Ground-state phase diagram of the Ising model on the breathing kagome lattice

The infinite breathing kagome lattice has sites (0,0), (2,0), (0,2), repeated with periods (5,0) and (0,5), with metric R² = x² + xy + y². Each site has a spin σ = ±1, and H = Σ J σᵢσⱼ − Σ h σᵢ, counting each pair once, with couplings labelled by symmetry class.

class | R² | example | pairs per site
1 | 4 | (0,0) to (2,0) | 1
2 | 9 | (−3,0) to (0,0) | 1
4 | 25 | (0,0) to (5,0) | 2

Bound the ground-state energy per site, E₀, for all real J₁, J₂, J₄ and h.

With spatial averages M = ⟨σ⟩ and C = ⟨σᵢσⱼ⟩, the energy per site is E = −hM + J₁C₁ + J₂C₂ + 2J₄C₄. An inequality that holds in every state of a small cluster can be averaged over all the cluster's symmetry images. That makes it a linear constraint on these moments in any configuration, periodic or not. Below, a, b, c, … are the values on a cluster's sites, in order, and brackets give the classes of their pairs. A star marks the image under reversal of all spins.

On the pair a (0,0), b (5,0) [in class 4], L₁ = ⟨(1−a)(1−b)⟩ = 1 − 2M + C₄ ≥ 0.
On (−3,0), (0,0) [in class 2], L₂ = ⟨(1−a)(1−b)⟩ = 1 − 2M + C₂ ≥ 0.
On (0,0), (2,0) [in class 1], L₃ = ⟨(1−a)(1−b)⟩ = 1 − 2M + C₁ ≥ 0.
On the straight row a (−3,0), b (0,0), c (2,0) [bc in class 1; ab in 2; ac in 4], ⟨(a−b+c)²⟩ = 3 − 2C₁ − 2C₂ + 2C₄ ≥ 1, as the sum is odd, so L₄ = 1 − C₁ − C₂ + C₄ ≥ 0.
On the sites of L₄, (a+b−c)² ≥ 1 gives L₅ = 1 − C₁ + C₂ − C₄ ≥ 0.
On (0,−3), (−3,0), (0,0) [all pairs in class 2], (a+b+c)² ≥ 1 gives L₆ = 1 + 3C₂ ≥ 0.
On the sites of L₄, (b+c−a)² ≥ 1 gives L₇ = 1 + C₁ − C₂ − C₄ ≥ 0.
On (0,0), (2,0), (0,2) [all pairs in class 1], (a+b+c)² ≥ 1 gives L₈ = 1 + 3C₁ ≥ 0.
On a (0,2), b (2,0), c (−3,0), d (0,−3) [ab in 1; cd in 2; bc, da in 4], one of a = b, b ≠ c, c ≠ d, d ≠ a must fail. Their failure rates obey (1 − C₁)/2 + 2(1 + C₄)/2 + (1 + C₂)/2 ≥ 1, or L₉ = 2 − C₁ + C₂ + 2C₄ ≥ 0.
On a (0,−3), b (−3,0), c (2,0), d (0,2) [cd in 1; ab in 2; bc, da in 4], one of a = b, b ≠ c, c ≠ d, d ≠ a must fail. Their failure rates obey (1 − C₂)/2 + 2(1 + C₄)/2 + (1 + C₁)/2 ≥ 1, or L₁₀ = 2 + C₁ − C₂ + 2C₄ ≥ 0.
On a (5,−3), b (2,0), c (5,0), d (0,2), e (5,2), f (−3,5), g (0,5), k (2,5), l (5,5), add these lines, whose means follow the arrows:
  bd + ce + gk → 3C₁
  ab + ac + bc + df + dg + ek + el + fg + kl → 9C₂
  ad + ae + bf + cl + fk + gl → 6C₄
Over 2⁹ states the least sum is −6, so L₁₁ = 2 + C₁ + 3C₂ + 2C₄ ≥ 0.
On a (0,0), b (2,0), c (5,0), d (7,0), e (0,2), f (5,2), g (0,5), k (2,5), l (0,7), add:
  ab + ae + be + cd + cf + df + gk + gl + kl → 9C₁
  bc + eg + fk → 3C₂
  ac + ag + bd + dk + el + fl → 6C₄
Over 2⁹ states the least sum is −6, so L₁₂ = 2 + 3C₁ + C₂ + 2C₄ ≥ 0.

These and their starred images enclose a polytope with 15 vertices, listed here up to reversal. As E is linear, its least value at a vertex bounds E₀ from below.

vertex | k with Lₖ = 0 | M | C₁ | C₂ | C₄ | E
I | 1, 2, 3, 4, 5, 7 | 1 | 1 | 1 | 1 | J₁ + J₂ + 2J₄ − h
II | 2, 3, 5, 6, 7, 8 | 1/3 | −1/3 | −1/3 | 1 | (6J₄ − J₁ − J₂ − h)/3
III | 1, 2, 4, 5, 6, 9 | 1/3 | 1 | −1/3 | −1/3 | (3J₁ − J₂ − 2J₄ − h)/3
IV | 1, 3, 4, 7, 8, 10 | 1/3 | −1/3 | 1 | −1/3 | (3J₂ − J₁ − 2J₄ − h)/3
V | 1, 2, 3, 6, 8, 11, 12 | 1/3 | −1/3 | −1/3 | −1/3 | (−J₁ − J₂ − 2J₄ − h)/3
VI | 1, 6, 9, 11 | 1/6 | 1/3 | −1/3 | −2/3 | (2J₁ − 2J₂ − 8J₄ − h)/6
VII | 1, 8, 10, 12 | 1/6 | −1/3 | 1/3 | −2/3 | (2J₂ − 2J₁ − 8J₄ − h)/6
VIII | 1, 1*, 4, 9, 10, 11, 12 | 0 | 0 | 0 | −1 | −2J₄

Periodic structures realize these:
I: σ = +1 everywhere.
II: σ = −1 only where y ≡ 2 mod 5 (3-site cell).
III: σ = −1 only where x − y ≡ 0, 2, 13 mod 15 (9-site cell).
IV: σ = −1 only where x − y ≡ 0 mod 3 (9-site cell).
V: σ = −1 only where x − y ≡ 0, 7, 8 mod 15 (9-site cell).
VI: σ = −1 only at (0,0), (2,0), (0,2), (5,2), (5,5), with periods (10,0), (0,10) (12-site cell).
VII: σ = −1 only at (0,−3), (5,−3), (−3,0), (0,0), (−3,5), with periods (10,0), (0,10) (12-site cell).
VIII: σ = −1 only at (0,0), (2,0), (0,2), (5,2), (2,5), (5,5), with periods (10,0), (0,10) (12-site cell).

As all 15 are realized, the bound is always exact. A realized vertex is a ground state wherever no adjacent vertex (in brackets) is lower, for example:
VI: 4J₁ + 4J₄ ≥ h (III), 4J₄ ≥ 4J₁ + h (V), h ≥ 0 (VI*), 2J₂ + h ≥ 2J₁ + 4J₄ (VIII).
VII: 4J₂ + 4J₄ ≥ h (IV), 4J₄ ≥ 4J₂ + h (V), h ≥ 0 (VII*), 2J₁ + h ≥ 2J₂ + 4J₄ (VIII).
VIII: 3J₁ + 4J₄ ≥ J₂ + h (III), 3J₁ + 4J₄ + h ≥ J₂ (III*), 3J₂ + 4J₄ ≥ J₁ + h (IV), 3J₂ + 4J₄ + h ≥ J₁ (IV*), 4J₄ ≥ J₁ + J₂ + h (V), 4J₄ + h ≥ J₁ + J₂ (V*), 2J₁ + 4J₄ ≥ 2J₂ + h (VI), 2J₁ + 4J₄ + h ≥ 2J₂ (VI*), 2J₂ + 4J₄ ≥ 2J₁ + h (VII), 2J₂ + 4J₄ + h ≥ 2J₁ (VII*).

The last table starts from the box in which each moment has its own range, and admits the Lₖ by cluster size. It counts the region's vertices and those that a structure realizes. The searches whose results were kept took 0.4 s.

inequalities | vertices | realized | relative volume
none | 16 | 2 | 12.3
up to 2 sites | 9 | 2 | 3.07
up to 3 sites | 13 | 10 | 1.02
up to 4 sites | 12 | 11 | 1.01
up to 9 sites | 15 | 15 | 1.00